The one-dimensional soft-Coulomb model of [He–H–He–H]²⁺

Four electrons on a continuous line repel by w(r) = 1/√(r² + 0.5625), in atomic units. Fixed nuclei of charges 2, 1, 2 and 1 at x = −5, −3, 1 and 5 attract each with v(x) = −2/√((x + 5)² + 0.5625) − 1/√((x + 3)² + 0.5625) − 2/√((x − 1)² + 0.5625) − 1/√((x − 5)² + 0.5625). E is the lowest singlet, and E′ the lowest triplet. Nuclear repulsion is not included.

Bounds, including those on v and orbital energies, are rounded outwards (lower ones down, upper ones up). Gaps come from the printed numbers.

Cutting the line at ±13 with Neumann conditions can only lower E, and v ≥ −0.547 outside. With one, two, three or four electrons out there, their repulsion dropped and the rest bounded as below, the energy is at least −7.358 − 0.547 = −7.905, −5.478 − 2 × 0.547 = −6.572, −2.918 − 3 × 0.547 = −4.559 or −4 × 0.547 = −2.188. So a lower bound for |x| < 13 holds on the whole line, up to −7.905.

At the nuclei, v(−5) = −8/3 − 1/√4.5625 − 2/√36.5625 − 1/√100.5625 = −3.565, v(−3) = −2/√4.5625 − 4/3 − 2/√16.5625 − 1/√64.5625 = −2.886, v(1) = −2/√36.5625 − 1/√16.5625 − 8/3 − 1/√16.5625 = −3.489 and v(5) = −2/√100.5625 − 1/√64.5625 − 2/√16.5625 − 4/3 = −2.149. Inside the cuts, orbitals 1 to 7 have energies of at least −2.918, −2.747, −2.270, −1.858, −1.700, −1.491, −1.214. Dropping w gives E ≥ −2 × 2.918 − 2 × 2.747 = −11.330.

A preliminary trial state gives E ≤ −8.79. Bazley's inequality w ≥ P[P(w + c)⁻¹P]⁻¹P − c holds for any projection P and shift c > 0. If P keeps the orbital products with energy under the cutoff −8.79 + 6c, all others stay at or above −8.79, and a finite matrix gives the bound. Projected singly, the pairs in the orbitals (1,1,2,2), even or odd under exchange, would trade means for harmonic means:
pair | number | ⟨w⟩ | 1/⟨1/(w + 0.02)⟩ − 0.02
(1,1) even | 1 | 0.909 | 0.783
(1,2) odd | 3 | 0.193 − 0.002 ≈ 0.191 | 0.182
(1,2) even | 1 | 0.193 + 0.002 ≈ 0.195 | 0.183
(2,2) even | 1 | 0.956 | 0.836
First order is about −11.330 + 0.909 + 3 × 0.191 + 0.195 + 0.956 ≈ −8.697. The cutoff −8.67 keeps 85 singlets and gives −8.844. The best trial state's main configurations in the first eight orbitals have these uncertified weights.
orbitals | energy | in that matrix's lowest state | in the best trial state
(1,1,2,2) | −2 × 2.918 − 2 × 2.747 = −11.330 | 0.9139 | 0.8880
(1,1,2,5) | −2 × 2.918 − 2.747 − 1.700 = −10.283 | 0.0258 | 0.0337
(1,1,2,4) | −2 × 2.918 − 2.747 − 1.858 = −10.441 | 0.0232 | 0.0259
(2,2,3,3) | −2 × 2.747 − 2 × 2.270 = −10.034 | 0.0107 | 0.0128
(1,2,2,6) | −2.918 − 2 × 2.747 − 1.491 = −9.903 | 0.0067 | 0.0081
(1,1,2,7) | −2 × 2.918 − 2.747 − 1.214 = −9.797 | 0.0036 | 0.0051
(1,2,2,7) | −2.918 − 2 × 2.747 − 1.214 = −9.626 | 0.0026 | 0.0033
all others | – | 0.0135 | 0.0231

Rayleigh–Ritz with walls at ±13 gives upper bounds, and gaps are relative to w's effect, 2.53.
c | cutoff | Neumann states | lower | upper | gap | time
0.02 | −8.67 | 85 | −8.844 | −8.791 | 2.1% | 0.23 s
0.15 | −7.89 | 222 | −8.824 | −8.797 | 1.1% | 0.41 s
0.3 | −6.99 | 559 | −8.814 | −8.800 | 0.55% | 0.63 s
0.5 | −5.79 | 1549 | −8.8080 | −8.8015 | 0.26% | 3.9 s
So −8.8080 ≤ E ≤ −8.8015. Removing electrons in turn (the least spin is lowest, by Lieb–Mattis) leaves [He–H–He–H]³⁺ in [−7.3558, −7.3527], costing 1.4457 to 1.4553, then [He–H–He–H]⁴⁺ in [−5.47729, −5.47728], costing 1.87541 to 1.87852, then [He–H–He–H]⁵⁺ in [−2.91796, −2.91795], costing 2.55932 to 2.55934.

The same method encloses the other state.
state | bound without w (inside the cuts) | main orbitals and weight | lower | upper | minus E
lowest triplet | −10.853 | (1,1,2,5), 51% | −8.5808 | −8.5729 | [0.2207, 0.2351]

Moving the four nuclei gives:
spacings | nuclear repulsion | that plus E | E′ − E
1, 3, 3 | 4.3259 | [−5.865, −5.850] | [0.273, 0.301]
1.5, 3.5, 3.5 | 3.4776 | [−5.945, −5.930] | [0.2397, 0.2631]
2, 4, 4 | 2.90461 | [−5.9034, −5.8968] | [0.2207, 0.2351]
2.5, 4.5, 4.5 | 2.4955 | [−5.856, −5.834] | [0.200, 0.235]
3.5, 5.5, 5.5 | 1.9507 | [−5.765, −5.739] | [0.140, 0.191]
So along this path the total has a local minimum between (1, 3, 3) and (2, 4, 4).